Choosing operators to bound an electron attachment energy: H₅⁻ as a trigonal bipyramid with edges of 2.25 Å

H₅⁻, as a trigonal bipyramid (apexes last) with edges of 2.25 Å. We keep all 6 electrons, in 5 localized RHF/6-31G orbitals. Filled in the mean field: 1 = σ(H1–H4), 2 = σ(H1–H5), 3 = σ(H2–H3). Empty: 4 = σ*(H2–H3), 5 = σ*(H4–H1–H5).

Let a_p and b_p remove an up and a down electron from orbital p, and E_pq = a_p†a_q + b_p†b_q. Then H = Σ h_pq E_pq + ½ Σ (pq|rs) (E_pq E_rs − δ_qr E_ps) is defined by these rounded integrals, with h_pq = h_qp and (pq|rs) = (qp|rs) = (rs|pq). Any others are set to zero. That can drop small repulsion integrals, apart from their mean field, which we add to h. With that and the rounding, this H is only a model of the active space. Energies are in millihartree.
h11 = −1386, h22 = −1386, h33 = −1419, h44 = −1378, h55 = −1304, h12 = −64, h13 = −61, h15 = 40, h23 = −61, h25 = 40, h35 = 2
(11|11) = 415, (11|22) = 223, (11|33) = 241, (11|44) = 233, (11|55) = 336, (22|22) = 415, (22|33) = 241, (22|44) = 233, (22|55) = 336, (33|33) = 382, (33|44) = 418, (33|55) = 251, (44|44) = 479, (44|55) = 241, (55|55) = 375
(12|12) = 34, (13|13) = 12, (14|14) = 3, (15|15) = 123, (23|23) = 12, (24|24) = 3, (25|25) = 123, (34|34) = 186, (35|35) = 25, (45|45) = 15
(11|12) = 2, (11|15) = 78, (11|23) = −15, (11|25) = −74, (11|35) = 20, (22|12) = 2, (22|13) = −15, (22|15) = −74, (22|25) = 78, (22|35) = 20, (33|12) = 10, (33|13) = 17, (33|15) = −14, (33|23) = 17, (33|25) = −14, (33|35) = −34, (44|12) = 4, (44|13) = 25, (44|15) = −6, (44|23) = 25, (44|25) = −6, (44|35) = −52, (55|12) = 17, (55|13) = −16, (55|15) = −19, (55|23) = −16, (55|25) = −19, (55|35) = 32
(12|13) = −14, (12|15) = −44, (12|23) = −14, (12|25) = −44, (12|35) = 16, (13|15) = 24, (13|23) = 9, (13|25) = 11, (13|35) = −14, (14|24) = 2, (14|34) = 19, (14|45) = −5, (15|23) = 11, (15|25) = −6, (15|35) = −20, (23|25) = 24, (23|35) = −14, (24|34) = 19, (24|45) = −5, (25|35) = −20, (34|45) = −52

Let E₁ be the lowest energy of this finite-basis H for 6 electrons with total spin 0 (sector 1), and E₂ that for 7 electrons with total spin 1/2 (sector 2), in the same orbitals. To bound E₂ − E₁ we need both energies from both sides. ⟨H⟩ is linear in the moments γ_pq = ⟨E_pq⟩ and Γ(pq|rs) = ⟨E_pq E_rs⟩ − δ_qr γ_ps, the spin-free one- and two-electron reduced density matrices (RDMs). As H is real, we can take the state to be real, with γ_pq = γ_qp and Γ(pq|rs) = Γ(rs|pq) = Γ(qp|sr). Minimizing ⟨H⟩ over all values of the moments that meet a chosen set of necessary conditions is a semidefinite program, and gives a lower bound (the variational 2-RDM method, or bootstrap).

Our operators are the excitations E_pq, the triplet excitations M_pq = √6 b_p†a_q, the singlet pairs S_pq = b_q a_p + b_p a_q, the triplet pairs T_pq = √6 a_q a_p, the hole pairs S† and T†, and c_p = √2 a_p and c†. The square roots only clear fractions. Averaging a state over all directions of its spin leaves γ and Γ unchanged, so we always do so, for trial states too. Then γ and Γ determine the averages of our operators' products. Normal ordering gives
⟨E_pq†E_rs⟩ = δ_pr γ_qs + Γ(qp|rs)
⟨M_pq†M_rs⟩ = 3δ_pr γ_qs − Γ(qp|rs) − 2Γ(qs|rp)
⟨S_pq†S_rs⟩ = Γ(pr|qs) + Γ(ps|qr)
⟨T_pq†T_rs⟩ = Γ(pr|qs) − Γ(ps|qr)
For holes, add 2δ_pq w_rs + 2δ_rs w_pq − δ_ps w_rq − δ_rq w_ps to each Γ(pq|rs), where w = δ − γ.

The N-representability conditions that we impose are:
- Sum rules, two for the number of electrons and one for the total spin: in sector 1, Σ γ_pp = 6, Σ_r Γ(pq|rr) = 5γ_pq and Σ_r Γ(pr|rq) = −γ_pq, and in sector 2, Σ γ_pp = 7, Σ_r Γ(pq|rr) = 6γ_pq and Σ Γ(pq|qp) = −12.
- Box bounds: 0 ≤ γ_pp ≤ 2, 0 ≤ Γ(pp|qq) ≤ 4, and any other γ is within ±1 and Γ within ±2.
- ⟨A†A⟩ ≥ 0 for each single operator A above.
- The square O†O has ⟨O†O⟩ ≥ 0 for every real combination O of the operators in a chosen basis, so that their moment matrix ⟨A†B⟩ is positive semidefinite. It has a block for each type of operator, and the constant 1 counts as type E. Complete blocks give the P (S, T), Q (S†, T†) and G (E, M) conditions.

This H is small enough to diagonalize, so we do that first. To make a trial state for each sector, we take the main kets of its exact lowest state, and optimize and round their amplitudes. Each trial state, which we don't normalize, gives an upper bound. In its kets, pq creates the singlet pair a_p†b_q† + a_q†b_p†, pp creates a_p†b_p†, and a lone p creates a_p†.
ψ₁ = 50|11 22 33⟩ − 35|11 22 44⟩ − 14|11 33 55⟩ − 14|22 33 55⟩ + 9|11 44 55⟩ + 9|22 44 55⟩ − 7|11 22 35⟩ − 4|11 23 55⟩ − 4|13 22 55⟩ + 2|11 35 44⟩ + 2|22 35 44⟩ + |11 25 44⟩ + |15 22 44⟩
Its energy is U₁ ≈ −4669.557, and its correlation energy, counted from its first ket, is 204. The orbitals hold 1.86, 1.86, 1.34, 0.63 and 0.30 electrons, each rounded separately.

ψ₂ = 100|11 22 33 4⟩ − 64|11 22 45 3⟩ − 29|11 22 55 4⟩ − 19|11 33 55 4⟩ − 19|22 33 55 4⟩ − 18|11 22 34 5⟩ − 18|11 23 55 4⟩ − 18|13 22 55 4⟩ − 14|11 24 33 5⟩ − 14|14 22 33 5⟩ − 5|11 25 33 4⟩ − 5|11 34 55 2⟩ − 5|15 22 33 4⟩ − 5|22 34 55 1⟩
Its energy is U₂ ≈ −4389.638. The orbitals hold 1.92, 1.92, 1.53, 1.00 and 0.63 electrons. We also solve each sector with complete blocks beforehand, and use those bounds and the exact energies to decide when to stop.

Each sector's gap is its U minus its lower bound, a gain is a rise of that bound, and the window on E₂ − E₁ is the sum of the two gaps. We use one basis for both sectors. We start from 15 operators, and add 3 by a quick search in sector 1 that, after each solve, takes the candidate with the highest estimated gain per operator. That gives this basis:
Complete blocks: S†
Block T†: T12†, T15†, T25†
The bounds are then −4963.6 and −4805.

At each step we look for single operators or groups of up to three that would rule out either sector's minimizer, and shortlist them by cheap estimates that use the trial states. We try each candidate by solving both sectors again, and keep the one that narrows the window most per operator. Those that we show or work through are picked afterwards: the winner, the best for each sector alone, and a sample that favours the better ones. We give each with the lowest eigenvalue that its block would have at each sector's minimizer. It can gain only where that is negative. Choices are made before rounding, and ties or very near ties are broken arbitrarily. Gains, losses and computed bounds follow from the rounded gaps, so a very small gain or loss shows as zero. Moments, matrix entries, weights and other diagnostics are each rounded from unrounded values, so they can disagree in the last digits, or show as zero when small. Numbers are computed in floating point unless they are called proved. Proved bounds are rounded outwards, and their differences come from the printed numbers. By the minimizer we mean the optimal moments, taken near their analytic centre if they aren't unique.

The dual solution is a certificate: it writes ⟨H⟩ as the bound plus nonnegative terms, such as weighted squares. A term's slack is its value in ψ, so the slacks add up to the gap and show where the bound, or ψ, falls short. In a tight certificate, an operator's square can therefore have a large weight only if the operator nearly annihilates ψ. A certificate's split into squares isn't unique, so squares that we quote in different places can come from different splits.

Step 1. The gaps are 294.0 and 415. We try 11 candidates, and show 7.
The minimizer in sector 1 has Γ(12|33) = 2 (−0.01 in ψ₁; coefficient 20 in ⟨H⟩, counting every term with this moment) and Γ(13|32) = −1.98 (0.01 in ψ₁; coefficient 18 in ⟨H⟩). For A = T13†, B = T23† and C = T12†,
⟨A†A⟩ = 6 − 3γ11 − 3γ33 + Γ(11|33) − Γ(13|31) = 0
⟨A†B⟩ = −3γ12 + Γ(12|33) − Γ(13|32) = 3.92, ⟨B†B⟩ = 6 − 3γ22 − 3γ33 + Γ(22|33) − Γ(23|32) = 0
⟨A†C⟩ = −3γ23 + Γ(11|23) − Γ(12|31) = 3.30, ⟨B†C⟩ = 3γ13 + Γ(12|23) − Γ(13|22) = −3.30, ⟨C†C⟩ = 6 − 3γ11 − 3γ22 + Γ(11|22) − Γ(12|21) = 0.39
So O = A − B − 0.9C has ⟨O†O⟩ = −19, against 0.2 in ψ₁.
add | eigenvalue in sector 1 | in sector 2 | gain in sector 1 | in sector 2
E13, E25 | −1.8 | −1.9 | 18.4 | 19
T13† | −4.8 | −4.0 | 37.9 | 21
T13†, T23† | −8.9 | −4.0 | 88.0 | 41
T35† | −0.60 | −0.074 | 2.1 | 0
c1†, c2†, c3† | 0.12 | −1.9 | 0.0 | 145
c1†, c3† | 0.21 | −0.85 | 0.0 | 67
c2†, c3† | 0.21 | −0.85 | 0.0 | 67
We keep T13† and T23†. The new certificate in sector 1 has T13† in the square of T13† − 0.11 T12† + 0.08 T25† − 0.06 T15† + …, with weight 31, and its cross terms with T13† supply −7.0 of the coefficient −30 of Γ(11|23) in ⟨H⟩.

Step 2. The gaps are 206.0 and 374. We try 9 candidates, and show 6.
Sector 1. Slack in each block or other part of the certificate, leaving out any that rounds to zero: box bounds 30, single operators 26, S† 142, T† 8.
Sector 1. Terms with most slack, taking at most one from each block: the square of S35† + 0.65 S55† + 0.27 S11† + 0.27 S22† + … with weight 42 has 73.
The minimizer in sector 2 has Γ(13|22) = 2 (0.23 in ψ₂; coefficient −30 in ⟨H⟩), γ22 = 1.96, Γ(11|22) = 3.87, Γ(12|21) = −1.89, Γ(12|23) = −0.98, Γ(22|33) = 3.34 and Γ(23|32) = −1.67. For O = M12 + 0.9 M32,
⟨O†O⟩ = [3γ22 − 2Γ(11|22) − Γ(12|21)] + 0.81[3γ22 − 2Γ(22|33) − Γ(23|32)] − 1.8[Γ(12|23) + 2Γ(13|22)] = 0.03 + 0.70 − 5.44 = −4.71, against 0.69 in ψ₂.
add | eigenvalue 1 | eigenvalue 2 | gain 1 | gain 2
M12, M22, M32 | 0.092 | −5.6 | 0.0 | 192
M12, M32 | 0.11 | −2.6 | 0.0 | 88
M21, M31 | 0.11 | −2.6 | 0.0 | 88
T15, T25, T35 | −5.3 | −1.6 | 14.8 | 6
T14†, T24†, T34† | −5.0 | −7.9 | 25.7 | 29
T35† | −7.0 | −5.8 | 21.1 | 8
We keep M12, M22 and M32. The new certificate in sector 2 has M32 in the square of M12 + M22 + 0.82 M32, with weight 20.

Step 3. The gaps are 206.0 and 182.0. We try 22 candidates, and show 8.
Sector 2. Slack by part: box bounds 140, single operators 11, M 12, S† 17, T† 2.
The minimizer in sector 2 has Γ(15|22) = 2 (0.20 in ψ₂; coefficient −148 in ⟨H⟩) and Γ(22|35) = 1.99 (0.62 in ψ₂; coefficient 40 in ⟨H⟩). For A = M12, B = M52 and C = M32,
⟨A†A⟩ = 3γ22 − 2Γ(11|22) − Γ(12|21) = 0.21
⟨A†B⟩ = −Γ(12|25) − 2Γ(15|22) = −2.98, ⟨B†B⟩ = 3γ22 − 2Γ(22|55) − Γ(25|52) = 3.37
⟨A†C⟩ = −Γ(12|23) − 2Γ(13|22) = −0.48, ⟨B†C⟩ = −2Γ(22|35) − Γ(23|52) = −2.99, ⟨C†C⟩ = 3γ22 − 2Γ(22|33) − Γ(23|32) = 1.12
So O = A + 0.9B + 0.8C has ⟨O†O⟩ = −6.8, against 2.0 in ψ₂.
add | eigenvalue 1 | eigenvalue 2 | gain 1 | gain 2
E11, E25 | −0.053 | −0.86 | 0.3 | 35.4
M11 | −0.18 | −0.023 | 1.5 | 0.4
M23 | 0.062 | −0.063 | 0.0 | 0.6
M25 | 0.047 | −0.010 | 0.0 | 0.3
M44 | −0.64 | −0.65 | 4.7 | 6.8
M52 | −0.32 | −3.7 | 5.5 | 120.6
S44, S55 | −1.6 | −0.86 | 10.7 | 1.0
T35† | −7.0 | −7.5 | 21.1 | 21.6
We keep M52, which moves an electron from σ(H1–H5) to σ*(H4–H1–H5) and flips its spin. The new certificate in sector 2 has M52 in the square of M12 + M22 + 0.83 M32 + 0.41 M52, with weight 20, and its cross terms with M52 supply −32 of the coefficient −148 of Γ(15|22) in ⟨H⟩.

Step 4. The gaps are 200.5 and 61.4. We try 21 candidates, and show 6.
The minimizer in sector 1 has Γ(15|53) = −2 (−0.02 in ψ₁; coefficient −40 in ⟨H⟩), γ55 = 0.43, Γ(15|51) = −0.41 and Γ(35|53) = 0.14. For O = E15 + 0.9 E35,
⟨O†O⟩ = [γ55 + Γ(15|51)] + 0.81[γ55 + Γ(35|53)] + 1.8Γ(15|53) = 0.02 + 0.46 − 3.60 = −3.12, against 0.20 in ψ₁.
add | eigenvalue 1 | eigenvalue 2 | gain 1 | gain 2
E15, E35 | −1.7 | −1.7 | 7.4 | 6.8
M31 | −0.00016 | −0.0015 | 0.0 | 0.0
M53 | −0.11 | −0.090 | 4.5 | 3.0
S44, S55 | −1.8 | −0.60 | 9.0 | 0.9
T15, T25, T35 | −5.2 | −3.9 | 14.8 | 10.8
T35† | −7.0 | −7.7 | 21.0 | 21.2
We keep T35†, which puts a triplet pair into σ(H2–H3) and σ*(H4–H1–H5).

Step 5. The gaps are 179.5 and 40.2. We try 21 candidates, and show 9.
The minimizer in sector 1 has Γ(45|45) = −0.89 (0.00 in ψ₁; coefficient 15 in ⟨H⟩), γ44 = 0.64, γ55 = 0.45, Γ(44|55) = 0.55 and Γ(45|54) = 0.25. For O = M45 − 0.9 M54,
⟨O†O⟩ = [3γ55 − 2Γ(44|55) − Γ(45|54)] + 0.81[3γ44 − 2Γ(44|55) − Γ(45|54)] + 5.4Γ(45|45) = 0.00 + 0.46 − 4.81 = −4.35, against 2.0 in ψ₁.
add | eigenvalue 1 | eigenvalue 2 | gain 1 | gain 2
M11 | −0.17 | −0.070 | 5.4 | 1.8
M13 | −0.022 | −0.034 | 0.9 | 0.5
M15 | −0.30 | −0.15 | 2.5 | 4.3
M23 | −0.034 | −0.032 | 1.1 | 0.3
M25 | −0.14 | −0.035 | 4.0 | 0.0
M45, M54 | −2.4 | −0.81 | 7.6 | 0.6
M55 | −0.11 | −0.035 | 0.6 | 1.1
S25, S55 | −0.46 | −0.62 | 5.6 | 3.3
T14†, T24† | −0.55 | −1.2 | 8.1 | 6.8
We keep T14† and T24†.

Step 6. The gaps are 171.4 and 33.4. We try 23 candidates, and show 10.
Sector 1. The off-diagonal moments that lower the minimizer's energy most, relative to ψ₁, are Γ(34|43) = −0.39 (0.00 in ψ₁; coefficient 186 in ⟨H⟩), Γ(15|22) = 0.41 (−0.05 in ψ₁; coefficient −148 in ⟨H⟩) and Γ(34|45) = 0.58 (−0.02 in ψ₁; coefficient −104 in ⟨H⟩).
Sector 2. Slack by part: box bounds 3.5, single operators 9.1, M 2.4, S† 13.9, T† 4.5.
The minimizer in sector 1 has Γ(34|54) = 0.54 (0.14 in ψ₁; coefficient −104 in ⟨H⟩) and Γ(44|55) = 0.69 (0.15 in ψ₁). For A = M45 and B = M34,
⟨A†A⟩ = 3γ55 − 2Γ(44|55) − Γ(45|54) = 0
⟨A†B⟩ = −3Γ(34|54) = −1.63, ⟨B†B⟩ = 3γ44 − 2Γ(33|44) − Γ(34|43) = 0.82
So O = A + 0.8B has ⟨O†O⟩ = −2.1, against 1.2 in ψ₁.
add | eigenvalue 1 | eigenvalue 2 | gain 1 | gain 2
M15 | −0.29 | −0.0066 | 3.5 | 0.0
M21 | −0.35 | −0.021 | 4.7 | 0.2
M25 | −0.12 | −0.031 | 2.9 | 0.3
M31 | −0.0037 | −0.00061 | 0.1 | 0.0
M33 | −0.0027 | −0.12 | 0.1 | 0.8
M34, M45 | −1.3 | 0 | 20.8 | 0.0
M45, M54 | −2.8 | −0.31 | 14.2 | 0.3
M53 | −0.0032 | −0.00024 | 0.1 | 0.0
S33, S35, S44 | −1.0 | −1.0 | 15.3 | 4.1
S35, S44, S55 | −2.0 | −1.5 | 14.0 | 5.9
We keep M34 and M45.

Step 7. The gaps are 150.6 and 33.4. We try 28 candidates, and show 8.
Sector 1. Slack by part: box bounds 1, single operators 1, M 23, S† 112, T† 14.
Sector 1. Terms with most slack: the square of S35† + 0.95 S55† − 0.43 S12† + 0.35 S11† + … with weight 24 has 70.
The minimizer in sector 1 has Γ(44|55) = 0.74 (0.15 in ψ₁), γ15 = 0.20 (−0.02 in ψ₁; coefficient 80 in ⟨H⟩), Γ(15|44) = −0.34 (−0.02 in ψ₁; coefficient −12 in ⟨H⟩), γ11 = 1.65, γ55 = 0.68, Γ(11|44) = 0.77, Γ(14|41) = −0.13, Γ(14|45) = −0.29 and Γ(45|54) = 0.30. For O = M45 − 0.4 M41,
⟨O†O⟩ = [3γ55 − 2Γ(44|55) − Γ(45|54)] + 0.16[3γ11 − 2Γ(11|44) − Γ(14|41)] − 0.8[3γ15 − Γ(14|45) − 2Γ(15|44)] = 0.26 + 0.57 − 1.26 = −0.43, against 1.3 in ψ₁.
add | eigenvalue 1 | eigenvalue 2 | gain 1 | gain 2
M11 | −0.18 | −0.013 | 2.8 | 0.0
M13 | −0.00021 | −0.041 | 0.0 | 0.1
M14, M24, M54 | −1.7 | −0.70 | 8.5 | 2.7
M15, M55 | −0.69 | −0.019 | 4.8 | 0.1
M41 | −0.47 | 0 | 2.9 | 0.0
M44 | −0.014 | −0.000033 | 0.2 | 0.0
M54 | −0.71 | −0.68 | 0.9 | 2.7
S33, S35, S44 | −0.73 | −1.0 | 2.4 | 4.1
We keep M14, M24 and M54.

Step 8. The gaps are 142.1 and 30.7. We try 25 candidates, and show 6.
The minimizer in sector 1 has Γ(35|55) = −0.32 (0.02 in ψ₁; coefficient 64 in ⟨H⟩), γ35 = 0.31 (−0.14 in ψ₁; coefficient 4 in ⟨H⟩), γ33 = 1.22, γ55 = 0.37, Γ(33|55) = 0.27, Γ(35|35) = −0.27, Γ(35|53) = −0.11 and Γ(55|55) = 0.37. For O = M55 − 0.4 M35 − 0.4 M53,
⟨O†O⟩ = [3γ55 − 3Γ(55|55)] + 0.16[3γ55 − 2Γ(33|55) − Γ(35|53)] + 0.16[3γ33 − 2Γ(33|55) − Γ(35|53)] + 2.4Γ(35|55) − 0.8[3γ35 − 3Γ(35|55)] − 0.96Γ(35|35) = 0.00 + 0.11 + 0.52 − 0.77 − 1.51 + 0.26 = −1.39, against 1.1 in ψ₁.
add | eigenvalue 1 | eigenvalue 2 | gain 1 | gain 2
M11 | −0.30 | −0.12 | 5.3 | 0.8
M13 | −0.018 | −0.039 | 0.3 | 0.4
M23 | −0.0083 | −0.11 | 0.1 | 1.6
M25 | −0.22 | −0.10 | 4.3 | 0.5
M35, M53, M55 | −1.2 | −0.022 | 5.3 | 0.2
M53, M55 | −1.0 | −0.0040 | 4.2 | 0.2
We keep M11, which flips the spin in σ(H1–H4).

Step 9. The gaps are 136.8 and 29.89. We try 23 candidates, and show 8.
Sector 2. Terms with most slack: the square of S11† − 0.76 S12† + 0.66 S55† + 0.37 S22† + … with weight 24 has 6; 14Γ(55|55) has 3.7; the square of S55 with weight 7.1 has 3.7.
The minimizer in sector 1 has γ44 = 0.84 (0.63 in ψ₁) and γ13 = 0.23 (0.03 in ψ₁; coefficient −122 in ⟨H⟩). For A = T14† and B = T34†,
⟨A†A⟩ = 6 − 3γ11 − 3γ44 + Γ(11|44) − Γ(14|41) = 0
⟨A†B⟩ = −3γ13 + Γ(13|44) − Γ(14|43) = −1.22, ⟨B†B⟩ = 6 − 3γ33 − 3γ44 + Γ(33|44) − Γ(34|43) = 0.82
So O = A + 0.7B has ⟨O†O⟩ = −1.3, against 0.23 in ψ₁.
add | eigenvalue 1 | eigenvalue 2 | gain 1 | gain 2
M15, M25, M51 | −0.65 | −0.045 | 9.4 | 0.24
M25 | −0.13 | −0.0032 | 1.8 | 0.04
M33 | −0.070 | −0.23 | 1.1 | 1.98
M33, M35 | −0.074 | −0.64 | 1.1 | 4.03
M43 | −0.41 | −0.35 | 2.5 | 1.92
M44 | −0.081 | −0.021 | 1.0 | 0.51
S33, S35, S44 | −0.48 | −0.58 | 4.0 | 5.48
T34† | −0.89 | −0.51 | 2.2 | 2.46
We keep T34†, which puts a triplet pair into σ(H2–H3) and σ*(H2–H3).

Step 10. The gaps are 134.6 and 27.43. We try 23 candidates, and show 8.
The minimizer in sector 1 has γ13 = 0.22 (0.03 in ψ₁; coefficient −122 in ⟨H⟩) and γ44 = 0.75 (0.63 in ψ₁). For A = T14†, B = T34† and C = T45†,
⟨A†A⟩ = 6 − 3γ11 − 3γ44 + Γ(11|44) − Γ(14|41) = 0.08
⟨A†B⟩ = −3γ13 + Γ(13|44) − Γ(14|43) = −0.30, ⟨B†B⟩ = 6 − 3γ33 − 3γ44 + Γ(33|44) − Γ(34|43) = 1.07
⟨A†C⟩ = 3γ15 + Γ(14|45) − Γ(15|44) = 0.39, ⟨B†C⟩ = 3γ35 + Γ(34|45) − Γ(35|44) = 0.72, ⟨C†C⟩ = 6 − 3γ44 − 3γ55 + Γ(44|55) − Γ(45|54) = 2.51
So O = A + 0.4B − 0.3C has ⟨O†O⟩ = −0.17, against 0.69 in ψ₁.
add | eigenvalue 1 | eigenvalue 2 | gain 1 | gain 2
M21 | −0.25 | −0.10 | 2.2 | 2.64
M31 | −0.043 | −0.0067 | 0.7 | 0.16
M33 | −0.13 | −0.10 | 1.0 | 1.14
M33, M35 | −0.15 | −0.41 | 1.3 | 2.08
M43 | −0.46 | −0.13 | 1.8 | 0.63
S35, S44, S55 | −0.30 | −0.89 | 3.7 | 3.75
S44, S55 | 0.31 | −0.77 | 0.0 | 2.71
T45† | −0.19 | −0.22 | 3.9 | 3.19
We keep T45†, which puts a triplet pair into σ*(H2–H3) and σ*(H4–H1–H5).

Step 11. The gaps are 130.7 and 24.24. We try 22 candidates, and show 10.
The minimizer in sector 1 has Γ(33|35) = 0.13 (−0.16 in ψ₁; coefficient −68 in ⟨H⟩), Γ(44|44) = 0.42 (0.63 in ψ₁), Γ(34|54) = 0.27 (0.14 in ψ₁; coefficient −104 in ⟨H⟩), Γ(33|33) = 1.12, Γ(33|55) = 0.17, Γ(34|34) = −0.88 and Γ(35|53) = −0.08. For O = S44 − 0.8 S35 + 0.7 S33,
⟨O†O⟩ = 2Γ(44|44) + 0.64[Γ(33|55) + Γ(35|53)] + 0.98Γ(33|33) − 3.2Γ(34|54) + 2.8Γ(34|34) − 2.24Γ(33|35) = 0.84 + 0.06 + 1.10 − 0.86 − 2.46 − 0.29 = −1.61, against 0.08 in ψ₁.
add | eigenvalue 1 | eigenvalue 2 | gain 1 | gain 2
M21 | −0.22 | −0.085 | 3.6 | 2.15
M31 | −0.069 | −0.0078 | 1.2 | 0.21
M33 | −0.19 | −0.040 | 2.0 | 0.37
M41 | −0.078 | −0.041 | 0.9 | 0.12
M44 | −0.0051 | −0.000070 | 0.1 | 0.00
M51 | −0.012 | −0.017 | 0.2 | 0.41
S33, S35, S44 | −0.75 | −0.53 | 13.4 | 4.06
S34, S45 | −0.46 | −0.10 | 10.0 | 0.41
S35, S44 | −0.19 | −0.38 | 1.5 | 3.64
S44, S55 | 0.27 | −0.77 | 0.0 | 2.91
We keep S33, S35 and S44. To see why S44 and S33 go together, note that S44|11 22 44⟩ = S33|11 22 33⟩. These kets have amplitudes −35 and 50 in ψ₁, so they cancel in S44 + 0.7 S33. Its square averages to 0.019 in ψ₁, against 1.3 for S44 alone. The new certificate in sector 1 has S33 in the square of S35 − 0.5 S44 − 0.36 S33, with weight 26, and its cross terms with S33 supply −37 of the coefficient −68 of Γ(33|35) in ⟨H⟩.

Step 12. The gaps are 117.3 and 20.18. We try 28 candidates, and show 7.
Sector 2. Terms with most slack: 14Γ(55|55) has 3.8; the square of S55 with weight 7.2 has 3.8.
The minimizer in sector 1 has Γ(35|55) = −0.45 (0.02 in ψ₁; coefficient 64 in ⟨H⟩). For A = M55, B = M35 and C = M15,
⟨A†A⟩ = 3γ55 − 3Γ(55|55) = 0.39
⟨A†B⟩ = −3Γ(35|55) = 1.36, ⟨B†B⟩ = 3γ55 − 2Γ(33|55) − Γ(35|53) = 0.63
⟨A†C⟩ = −3Γ(15|55) = −0.75, ⟨B†C⟩ = −2Γ(13|55) − Γ(15|53) = −0.19, ⟨C†C⟩ = 3γ55 − 2Γ(11|55) − Γ(15|51) = 0.64
So O = A − 0.8B + 0.4C has ⟨O†O⟩ = −1.8, against 0.46 in ψ₁.
add | eigenvalue 1 | eigenvalue 2 | gain 1 | gain 2
M15, M35, M55 | −1.3 | −0.35 | 13.1 | 0.78
M21 | −0.32 | −0.12 | 2.6 | 3.21
M35, M55 | −1.1 | −0.35 | 11.9 | 0.70
S12 | −0.035 | −0.000010 | 0.8 | 0.00
S13 | −0.035 | −0.0022 | 0.8 | 0.02
S25 | −0.024 | −0.0010 | 0.3 | 0.01
S55 | −0.58 | −0.43 | 6.0 | 2.85
We keep S55, which takes a singlet pair from σ*(H4–H1–H5). The new certificate in sector 1 has S55 in the square of S35 − 0.48 S44 + 0.27 S55 − 0.25 S33, with weight 30, and its cross terms with S55 supply 32 of the coefficient 64 of Γ(35|55) in ⟨H⟩.

Step 13. The gaps are 111.3 and 17.33. We try 26 candidates, and show 8.
Sector 1. Terms with most slack: the square of S55† + 0.7 S11† + 0.7 S22† + 0.59 S33† + … with weight 26 has 36; the square of T23† − 0.93 T25† − 0.92 T35† + 0.92 T13† + … with weight 9.1 has 17.
The minimizer in sector 1 has Γ(15|52) = 0.16 (0.01 in ψ₁; coefficient −12 in ⟨H⟩), Γ(12|21) = −1.23 (−1.73 in ψ₁; coefficient 34 in ⟨H⟩), γ11 = 1.60 (1.86 in ψ₁), γ22 = 1.66, γ55 = 0.43, Γ(11|22) = 2.78, Γ(12|12) = 0.20, Γ(12|55) = 0.03 and Γ(55|55) = 0.30. For O = M21 + 0.9 M12 + 0.9 M55,
⟨O†O⟩ = [3γ11 − 2Γ(11|22) − Γ(12|21)] + 0.81[3γ22 − 2Γ(11|22) − Γ(12|21)] + 0.81[3γ55 − 3Γ(55|55)] − 5.4Γ(12|12) − 3.42[Γ(12|55) + 2Γ(15|52)] = 0.47 + 0.53 + 0.32 − 1.08 − 1.20 = −0.96, against 0.10 in ψ₁.
add | eigenvalue 1 | eigenvalue 2 | gain 1 | gain 2
E34, E43, E45 | −0.24 | −0.16 | 3.0 | 1.32
M13 | −0.038 | −0.092 | 0.2 | 0.69
M15, M21, M55 | −1.0 | −0.12 | 10.8 | 3.06
M21 | −0.36 | −0.12 | 2.7 | 2.83
M21, M55 | −0.75 | −0.12 | 9.3 | 2.93
M55 | −0.42 | −0.00027 | 4.1 | 0.00
S22 | −0.087 | −0.049 | 0.2 | 0.67
S25 | −0.16 | −0.10 | 0.8 | 0.75
We keep M21 and M55. The new certificate in sector 1 has M21 in the square of M12 + 0.93 M55 + 0.85 M21 − 0.66 M22 + …, with weight 6.3, and its cross terms with M21 supply −21 of the coefficient −128 of γ12 in ⟨H⟩.

Step 14. The gaps are 102.0 and 14.40. We try 25 candidates, and show 8.
The minimizer in sector 1 has Γ(25|55) = 0.178 (−0.01 in ψ₁; coefficient −38 in ⟨H⟩), Γ(22|55) = 0.480 (0.34 in ψ₁), γ25 = 0.128 (−0.02 in ψ₁; coefficient 80 in ⟨H⟩), γ22 = 1.65, γ55 = 0.439, Γ(25|25) = −0.450, Γ(25|52) = −0.353 and Γ(55|55) = 0.227. For O = M25 + 0.7 M55 − 0.3 M52,
⟨O†O⟩ = [3γ55 − 2Γ(22|55) − Γ(25|52)] + 0.49[3γ55 − 3Γ(55|55)] + 0.09[3γ22 − 2Γ(22|55) − Γ(25|52)] − 4.2Γ(25|55) + 1.8Γ(25|25) − 0.42[3γ25 − 3Γ(25|55)] = 0.710 + 0.312 + 0.391 − 0.748 − 0.810 + 0.063 = −0.082, against 0.13 in ψ₁.
add | eigenvalue 1 | eigenvalue 2 | gain 1 | gain 2
M13 | −0.000004 | −0.029 | 0.0 | 0.11
M15 | −0.23 | −0.0068 | 1.5 | 0.13
M25 | −0.31 | −0.029 | 1.3 | 0.17
M42 | −0.24 | 0 | 1.2 | 0.00
S11, S13, S25 | −0.54 | −0.21 | 9.3 | 2.69
S13 | −0.25 | −0.081 | 2.7 | 1.01
S13, S23 | −0.42 | −0.14 | 5.4 | 2.18
S23 | −0.27 | −0.074 | 2.9 | 0.92
We keep S11, S13 and S25. Note that S55|22 33 55⟩ = S11|11 22 33⟩. These kets have amplitudes −14 and 50 in ψ₁, so they cancel in S55 + 0.28 S11. Its square averages to 0.34 in ψ₁, against 0.55 for S55 alone. The new certificate in sector 1 has S11 in the square of S55 + 0.35 S44 − 0.3 S25 + 0.28 S11 + …, with weight 18, and its cross terms with S11 supply 21 of the coefficient 123 of Γ(15|15) in ⟨H⟩.

With 26 operators added, the gaps are 92.7 and 11.71. We stop here to keep the program small. Complete blocks would leave 29.48 and 3.39. This is what each of the earlier choices is now worth:
operators | loss in sector 1 if removed | in sector 2
T13†, T23† | 67.2 | 51.5
M12, M22, M32 | 16.8 | 5.37
M52 | 1.8 | 0.15
T35† | 19.3 | 4.30
T14†, T24† | 21.1 | 15.97
M34, M45 | 2.8 | 0.00
M14, M24, M54 | 3.8 | 0.00
M11 | 4.1 | 1.50
T34† | 16.1 | 4.02
T45† | 7.8 | 3.23
S33, S35, S44 | 32.6 | 9.06
S55 | 14.9 | 5.12
M21, M55 | 14.6 | 2.51

The sum-of-squares certificate for the conditions that we chose, rounded to rational numbers and verified in exact arithmetic, proves E₁ ≥ −4762.3. These are some of its main squares:
weight | operator | slack
188 | S34† − 0.25 S45† + 0.13 S24† + 0.13 S14† | 3
42 | S33† + 0.88 S44† + 0.42 S13† + 0.37 S23† + … | 5
40 | S22† + 0.89 S11† + 0.73 S55† + 0.31 S35† + … | 8
16 | S35 − 0.99 S44 − 0.51 S33 − 0.22 S25 + … | 2
Note that S34†|11 22 35⟩ = −S45†|11 22 33⟩. These kets have amplitudes −7 and 50 in ψ₁, so they cancel in S34† − 0.14 S45†. Its square averages to 0.015 in ψ₁, against 0.036 for S34† alone.
Note that S33†|11 22 44⟩ = S44†|11 22 33⟩. These kets have amplitudes −35 and 50 in ψ₁, so they cancel in S33† + 0.7 S44†. Its square averages to 0.076 in ψ₁, against 1.2 for S33† alone.

The sum-of-squares certificate for the conditions that we chose, rounded to rational numbers and verified in exact arithmetic, proves E₂ ≥ −4401.36. These are some of its main squares:
weight | operator | slack
195 | S34† − 0.25 S45† + 0.17 S24† + 0.16 S14† | 0.5
63 | S22† + 0.61 S11† + 0.48 S55† + 0.2 S35† + … | 0.7
26 | T24† + 0.54 T34† + 0.43 T14† − 0.19 T45† | 0.8
17 | S55 + 0.24 S44 + 0.22 S33 − 0.2 S25 + … | 4.0
Note that S34†|11 22 55 4⟩ = 0.5 S45†|11 22 45 3⟩. These kets have amplitudes −29 and −64 in ψ₂, so they cancel in S34† − 0.23 S45†. Its square averages to 0.0033 in ψ₂, against 0.089 for S34† alone.

With the trial states, we have proved −4762.3 ≤ E₁ ≤ −4669.5 and −4401.4 ≤ E₂ ≤ −4389.6, and so 268.1 ≤ E₂ − E₁ ≤ 372.7. In particular, sector 1 is the lower. This holds for this rounded H, and is not a bound for the real molecule. Our earlier diagonalization gave E₂ − E₁ ≈ 283.6.